A local energy with a node for a sextic single well

A particle on the line has H = −d²/dx² + V with V = 9x⁶ − x³ (ħ²/2m = 1). E₀ < E₁ < … are its levels. Bound the excited level E₁.

Bounds are rounded outwards (lower ones down, upper ones up). Gaps and percentages come from the rounded numbers as printed.

Let ξ = P exp(−∫W dx) have one node. States that vanish at ξ's node form a subspace of codimension one, on which Barta's argument works on each side, so E₁ ≥ inf U with U = Hξ/ξ = V + W′ − W² + (2WP′ − P″)/P. W is chosen to cancel the pole, and primes mean d/dx.

Take P = x − 1/20 and W = 3x − 3/20. Then
  2WP′ − P″ = 6x − 3/10 = 6(x − 1/20)
  V + W′ − W² = 9x⁶ − x³ − 9x² + 9x/10 + 1191/400
  U = 9x⁶ − x³ − 9x² + 9x/10 + 3591/400
  U − 26/5 = 9x⁶ − x³ − 9x² + 9x/10 + 1511/400 = (x + 3/4)²[9x²(x − 3/4)² + (81/8)(x − 259/324)² + 4267/20736] + (1/16)(x − 21/320)² + 7243/327680 ≥ 0
so E₁ ≥ 26/5 = 5.2.

Upper bound. The eigenvalues of H on any two-dimensional subspace, its Ritz values, lie above E₀ and E₁ in turn. Take φ = e^(−2x²) and the orthogonal χ = xφ. Matrix elements are taken as (g, Hh) = ∫(g′h′ + Vgh). Averaging over the normalized φ², x is Gaussian with mean 0 and variance 1/8, so ⟨x⟩ = 0, ⟨x²⟩ = 1/8, ⟨x³⟩ = 0, ⟨x⁴⟩ = 3/64, ⟨x⁵⟩ = 0, ⟨x⁶⟩ = 15/512, ⟨x⁷⟩ = 0 and ⟨x⁸⟩ = 105/4096. Then
  (φ, Hφ) = ⟨9x⁶ − x³ + 16x²⟩ = 135/512 + 2 = 1159/512
  (φ, Hχ) = ⟨9x⁷ − x⁴ + 16x³ − 4x⟩ = −3/64
  (χ, Hχ) = ⟨9x⁸ − x⁵ + 16x⁴ − 8x² + 1⟩ = 945/4096 + 3/4 − 1 + 1 = 4017/4096
  ‖χ‖² = ⟨x²⟩ = 1/8
The Ritz values solve (E − 1159/512)(E − 4017/512) = 9/512, so E₀ ≤ 647/128 − √((1429/512)² + 9/512) < 2.27 and E₁ ≤ 647/128 + √((1429/512)² + 9/512) < 7.85.

So 5.20 ≤ E₁ ≤ 7.85, a gap of 48% of the spacing E₁ − E₀ (5.53). Numerically (uncertified) E₁ ≈ 7.504. On the same scale the lower bound misses it by 42%, and the upper by 6.3%.